Be³⁺ beside a point charge of −3 at a separation of 0.8: a two-sided bound from Temple's inequality, and the terms that raise the lower bound

An electron moves around two fixed point charges on the z axis: A, of charge 4, at z = −0.4, and B, of charge −3, at z = 0.4. Its distances are a from A and b from B. E is the ground-state energy. In atomic units, without the constant Coulomb energy between A and B,
  H = −∇²/2 + V, with V = 3/b − 4/a.
The task is to bound E from both sides, without a basis set. Proved bounds are rounded outwards at each step, starting from unrounded values. The window and the final percentages come from the printed energies, and a number after “at most” is rounded up.

Use the prolate spheroidal coordinates λ = 5(a + b)/4 and μ = 5(a − b)/4, and let p = λ² − μ², so that λ ≥ 1, −1 ≤ μ ≤ 1 and V = 35μ/(2p) − 5λ/(2p). The lowest state is unique and has no nodes, so it is a function of λ and μ. With Δ = ∇²,
  |∇λ|² = 25(λ² − 1)/(4p), |∇μ|² = 25(1 − μ²)/(4p), ∇λ·∇μ = 0, Δλ = 25λ/(2p), Δμ = −25μ/(2p).

Let E₁ be the next level among states of this form, or the start of their continuum if there is none. On these states (H − E)(H − E₁) ≥ 0, as no level lies between. For a trial state with mean ⟨H⟩ < E₁ and variance σ² = ⟨H²⟩ − ⟨H⟩², that gives
  ⟨H⟩ − σ²/(E₁ − ⟨H⟩) ≤ E ≤ ⟨H⟩ (Temple's inequality).
E₁ may be replaced by a proved lower bound that is still above ⟨H⟩, but not by a variational estimate, which is too high. So first bound E₁ from below.

Leaving out the nonnegative term 3/b can only lower each level. What is left is K = −∇²/2 − 4/a. This is hydrogen-like, with levels −8/n², and among all states with this angular momentum about the axis there is one with n = 1 below those with n = 2. This proves E₁ ≥ −2.

So use E₁ ≥ −2. Now take ψ = P exp(−S). For any function g,
  H(g exp(−S)) = (Wg + ∇S·∇g − Δg/2) exp(−S), with W = V + ΔS/2 − |∇S|²/2.
The variance is the mean square of Hψ/ψ − ⟨H⟩, the deviation of the local energy. Each round shows how much of it lies in a few regions, but chooses its term by scanning a fixed list of 16 terms for P and 3 for S, with S limited to three terms in all. A constant in a denominator is tried at two values, and the better is used. Terms are ranked by the lower bound that they give. The best term, one of the next four, the one with the lowest ⟨H⟩ and a few drawn at random are shortlisted and optimized more thoroughly, and the best of them is kept. A large variational calculation, which is no part of the proof, is done first to set the regions and the constants, to measure gains and to judge when to stop.
The tables below are only computed. Those of the shortlists use unrounded values, and leave out near-ties with the best. For each state that is kept, P is optimized again after S is rounded, and ⟨H⟩ and σ² are enclosed by quadrature with rigorous error bounds.

Start with S = 1.43λ + 1.8μ and P = 1. The local energy is
  W = −6.3903125(λ² − 1)/p − 10.125(1 − μ²)/p + 6.4375λ/p + 6.25μ/p,
so its mean and variance follow from those of its terms, which are shown rounded:
  term | mean | covariances with the terms so far
  (λ² − 1)/p | 0.70126 | 0.0649295
  (1 − μ²)/p | 0.29874 | −0.0649295, 0.0649295
  λ/p | 1.00280 | −0.063201, 0.063201, 0.631018
  μ/p | −0.53773 | 0.033743, −0.033743, −0.604747, 0.604472
Then ⟨H⟩ ≈ −4.4113 and σ² ≤ 0.542. Temple's correction is at most 0.542/2.41 ≤ 0.225, which proves −4.637 ≤ E ≤ −4.411.

Round 1. Of five regions, which may overlap, those with the most variance are:
  region | probability | share of σ² | mean deviation there
  a < 0.12 | 7% | 11% | 0.01
  b < 0.3 | under 0.5% | 48% | 7.3
  μ > −0.2 | 8% | 66% | 1.0
With S = αλ + βμ, some shortlisted terms for P have these values of ∇S·∇g − Δg/2:
  g = λ²: (25 − 50αλ − 75λ² + 50αλ³)/(4p)
  g = μ²: (−25 + 50βμ + 75μ² − 50βμ³)/(4p)
  g = λμ⁴: (75λ(3μ⁴ − 2μ²) + 100βλ(μ³ − μ⁵) + 25αμ⁴(λ² − 1))/(4p)
With all the parameters optimized again for each shortlisted term:
  term | its coefficient | ⟨H⟩ | σ² | lower bound
  λ² in P | 0.070 | −4.4118 | 0.493 | −4.616
  μ² in P | −0.14 | −4.4211 | 0.145 | −4.481
  λμ⁴ in P | −0.042 | −4.4179 | 0.326 | −4.553
  μ² in S | 0.17 | −4.4214 | 0.124 | −4.472
  μ⁴ in S | 0.051 | −4.4174 | 0.315 | −4.548
Keep μ² in S. Rounded, S = 1.47λ + 2.04μ + 0.17μ² and P = 1.
Then ⟨H⟩ ≈ −4.42058 and σ² ≤ 0.127. Temple's correction is at most 0.127/2.42 ≤ 0.0525, which proves −4.4731 ≤ E ≤ −4.4205.

Round 2. Of five regions, which may overlap, those with the most variance are:
  region | probability | share of σ² | mean deviation there
  b < 0.3 | under 0.5% | 30% | 2.5
  λ > 2.58 | 6% | 20% | −0.64
  μ > −0.2 | 7% | 38% | −0.19
With S = αλ + βμ + γμ², some shortlisted terms for P have these values of ∇S·∇g − Δg/2:
  g = μ: (25β(1 − μ²) + 50γ(μ − μ³) + 25μ)/(4p)
  g = 1/λ: (25/λ³ + 25α/λ² − 25α)/(4p)
  g = μ²: (25(3μ² − 1) + 50β(μ − μ³) + 100γ(μ² − μ⁴))/(4p)
  g = 1/(1 + λ): (25α(1 − λ²)/(1 + λ)² + 25λ/(1 + λ)² + 25(1 − λ²)/(1 + λ)³)/(4p)
  g = λ²: (25 − 50αλ − 75λ² + 50αλ³)/(4p)
With all the parameters optimized again for each shortlisted term:
  term | its coefficient | ⟨H⟩ | σ² | lower bound
  μ in P | −0.73 | −4.42248 | 0.0612 | −4.4477
  1/λ in P | 0.15 | −4.42859 | 0.0608 | −4.4536
  μ² in P | no gain (meaning under about 1% of what is left to gain)
  1/(1 + λ) in P | 1.5 | −4.42900 | 0.0566 | −4.4523
  λ² in P | 0.087 | −4.42892 | 0.0572 | −4.4525
Keep μ in P, although 1/(1 + λ) in P gives a lower ⟨H⟩. Rounded, S = 1.47λ + 1.3μ + 0.006μ² and P = 1 − 0.73μ.
Then ⟨H⟩ ≈ −4.42212 and σ² ≤ 0.0623. Temple's correction is at most 0.0623/2.42 ≤ 0.0258, which proves −4.4480 ≤ E ≤ −4.4221.

Round 3. Of five regions, which may overlap, those with the most variance are:
  region | probability | share of σ² | mean deviation there
  a < 0.12 | 7% | 12% | 0.04
  λ > 2.58 | 6% | 41% | −0.64
  μ < −0.97 | 7% | 15% | 0.02
With S = αλ + βμ + γμ², some shortlisted terms for P have these values of ∇S·∇g − Δg/2:
  g = 1/λ²: (75/λ⁴ + 50α/λ³ − 25/λ² − 50α/λ)/(4p)
  g = λμ²: (25λ(2μ² − 1) + 50βλ(μ − μ³) + 100γλ(μ² − μ⁴) + 25αμ²(λ² − 1))/(4p)
  g = λ³: (75(λ − 2λ³) + 75α(λ⁴ − λ²))/(4p)
With all the parameters optimized again for each shortlisted term:
  term | its coefficient | ⟨H⟩ | σ² | lower bound
  1/λ² in P | 0.076 | −4.42823 | 0.0159 | −4.4348
  λ² in P | 0.055 | −4.42793 | 0.0207 | −4.4365
  λμ² in P | −0.024 | −4.42280 | 0.0592 | −4.4472
  λ³ in P | 0.013 | −4.42872 | 0.0153 | −4.4350
Keep 1/λ² in P, although λ³ in P gives a lower ⟨H⟩. Rounded, S = 1.413λ + 1.31μ + 0.012μ² and P = 1 − 0.78μ + 0.08/λ².
Then ⟨H⟩ ≈ −4.428204 and σ² ≤ 0.0163. Temple's correction is at most 0.0163/2.42 ≤ 0.00674, which proves −4.43495 ≤ E ≤ −4.42820.

Round 4. Of five regions, which may overlap, those with the most variance are:
  region | probability | share of σ² | mean deviation there
  λ > 2.58 | 7% | 47% | −0.32
  μ < −0.97 | 7% | 10% | 0.03
  μ > −0.2 | 7% | 23% | −0.06
With S = αλ + βμ + γμ², some shortlisted terms for P have these values of ∇S·∇g − Δg/2:
  g = μ³: (75(2μ³ − μ) + 75β(μ² − μ⁴) + 150γ(μ³ − μ⁵))/(4p)
  g = μ²/λ: (−25/λ + 25μ²/λ³ + 25αμ²/λ² + 50βμ/λ + 75μ²/λ + 100γμ²/λ − 25αμ² − 50βμ³/λ − 100γμ⁴/λ)/(4p)
With all the parameters optimized again for each shortlisted term:
  term | its coefficient | ⟨H⟩ | σ² | lower bound
  μ³ in P | −0.12 | −4.428533 | 0.0137 | −4.43417
  μ²/λ in P | 0.042 | −4.428492 | 0.0139 | −4.43420
  λ² in P | 0.030 | −4.429671 | 0.00498 | −4.43172
  λ³ in P | 0.0075 | −4.429922 | 0.00369 | −4.43144
Keep λ³ in P. Rounded, S = 1.45λ + 1.31μ + 0.012μ² and P = 1 − 0.766μ + 0.05/λ² + 0.007λ³.
Then ⟨H⟩ ≈ −4.429968 and σ² ≤ 0.00364. Temple's correction is at most 0.00364/2.42 ≤ 0.00151, which proves −4.43148 ≤ E ≤ −4.42996.

Round 5. Of five regions, which may overlap, those with the most variance are:
  region | probability | share of σ² | mean deviation there
  λ > 2.58 | 7% | 40% | −0.02
  μ < −0.97 | 7% | 11% | 0.004
  μ > −0.2 | 7% | 41% | 0.01
With S = αλ + βμ + γμ², some shortlisted terms for P have these values of ∇S·∇g − Δg/2:
  g = λμ⁴: (75λ(3μ⁴ − 2μ²) + 100βλ(μ³ − μ⁵) + 200γλ(μ⁴ − μ⁶) + 25αμ⁴(λ² − 1))/(4p)
With all the parameters optimized again for each shortlisted term:
  term | its coefficient | ⟨H⟩ | σ² | lower bound
  λμ⁴ in P | no gain
  μ²/λ in P | 0.016 | −4.429932 | 0.00348 | −4.43136
  μ² in P | −0.17 | −4.430073 | 0.00217 | −4.43096
Keep μ² in P. Rounded, S = 1.45λ + 1.53μ − 0.02μ² and P = 1 − 0.53μ + 0.042/λ² + 0.0063λ³ − 0.17μ².
Then ⟨H⟩ ≈ −4.4300791 and σ² ≤ 0.00218. Temple's correction is at most 0.00218/2.43 ≤ 8.98×10⁻⁴, which proves −4.430978 ≤ E ≤ −4.430079.

Round 6. Of five regions, which may overlap, those with the most variance are:
  region | probability | share of σ² | mean deviation there
  λ > 2.58 | 8% | 44% | 0.02
  μ < −0.97 | 7% | 9% | −0.005
  μ > −0.2 | 7% | 31% | within ±0.005
With S = αλ + βμ + γμ², some shortlisted terms for P have these values of ∇S·∇g − Δg/2:
  g = λ: (25α(λ² − 1) − 25λ)/(4p)
  g = μ⁵: (125(3μ⁵ − 2μ³) + 125β(μ⁴ − μ⁶) + 250γ(μ⁵ − μ⁷))/(4p)
With all the parameters optimized again for each shortlisted term:
  term | its coefficient | ⟨H⟩ | σ² | lower bound
  μ³ in P | −0.047 | −4.430121 | 0.00151 | −4.43074
  λ in P | 0.016 | −4.430072 | 0.00211 | −4.43094
  μ⁵ in P | −0.0054 | −4.430095 | 0.00188 | −4.43087
Keep μ³ in P. Rounded, S = 1.453λ + 1.76μ − 0.02μ² and P = 1 − 0.29μ + 0.033/λ² + 0.0055λ³ − 0.267μ² − 0.047μ³.
Then ⟨H⟩ ≈ −4.4301270 and σ² ≤ 0.00151. Temple's correction is at most 0.00151/2.43 ≤ 6.22×10⁻⁴, which proves −4.430749 ≤ E ≤ −4.430126.

Round 7. Of five regions, which may overlap, those with the most variance are:
  region | probability | share of σ² | mean deviation there
  a < 0.12 | 7% | 12% | −0.020
  λ > 2.58 | 8% | 50% | 0.02
  μ < −0.97 | 7% | 14% | 0.002
With S = αλ + βμ + γμ², some shortlisted terms for P have these values of ∇S·∇g − Δg/2:
  g = λμ: (25αμ(λ² − 1) + 25βλ(1 − μ²) + 50γλ(μ − μ³))/(4p)
With all the parameters optimized again for each shortlisted term:
  term | its coefficient | ⟨H⟩ | σ² | lower bound
  λμ in P | no gain
  λμ² in P | no gain
  λ² in P | 0.028 | −4.4302273 | 6.19×10⁻⁴ | −4.430482
  1/(1 + λ) in P | 0.42 | −4.4301839 | 0.00102 | −4.430604
Keep λ² in P. Rounded, S = 1.52λ + 1.8μ − 0.02μ² and P = 1 − 0.254μ + 0.02/λ² + 0.0024λ³ − 0.2824μ² − 0.0557μ³ + 0.0297λ².
Then ⟨H⟩ ≈ −4.4302278 and σ² ≤ 6.29×10⁻⁴. Temple's correction is at most 6.29×10⁻⁴/2.43 ≤ 2.59×10⁻⁴, which proves −4.430487 ≤ E ≤ −4.430227.

Round 8. Of five regions, which may overlap, those with the most variance are:
  region | probability | share of σ² | mean deviation there
  λ > 2.58 | 7% | 25% | 0.003
  μ < −0.97 | 7% | 10% | 0.017
  μ > −0.2 | 7% | 52% | 0.012
With all the parameters optimized again for each shortlisted term:
  term | its coefficient | ⟨H⟩ | σ² | lower bound
  1/λ in P | 0.19 | −4.4302698 | 1.16×10⁻⁴ | −4.430318
  λμ in P | −0.0028 | −4.4302275 | 6.13×10⁻⁴ | −4.430480
  λ in P | −0.11 | −4.4302629 | 1.75×10⁻⁴ | −4.430335
  λμ⁴ in P | −0.0047 | −4.4302416 | 4.79×10⁻⁴ | −4.430439
  λμ² in P | −0.0077 | −4.4302395 | 5.06×10⁻⁴ | −4.430448
Keep 1/λ in P. Rounded, S = 1.455λ + 1.8μ − 0.026μ² and P = 1 − 0.28μ − 0.0436/λ² + 0.00021λ³ − 0.319μ² − 0.062μ³ + 0.0257λ² + 0.185/λ.
Then ⟨H⟩ ≈ −4.43027003 and σ² ≤ 1.19×10⁻⁴. Temple's correction is at most 1.19×10⁻⁴/2.43 ≤ 4.90×10⁻⁵, which proves −4.4303191 ≤ E ≤ −4.4302700.
Only eight rounds were planned, so stop here.

The window is 4.9×10⁻⁵ wide, at most 1.2×10⁻⁵ of the binding energy below the continuum at 0. The large variational calculation gives E ≈ −4.4302785 and E₁ ≤ −0.41 (computed). So 83% of the window lies below E, and a better bound on E₁ could cut Temple's correction by at most 40%.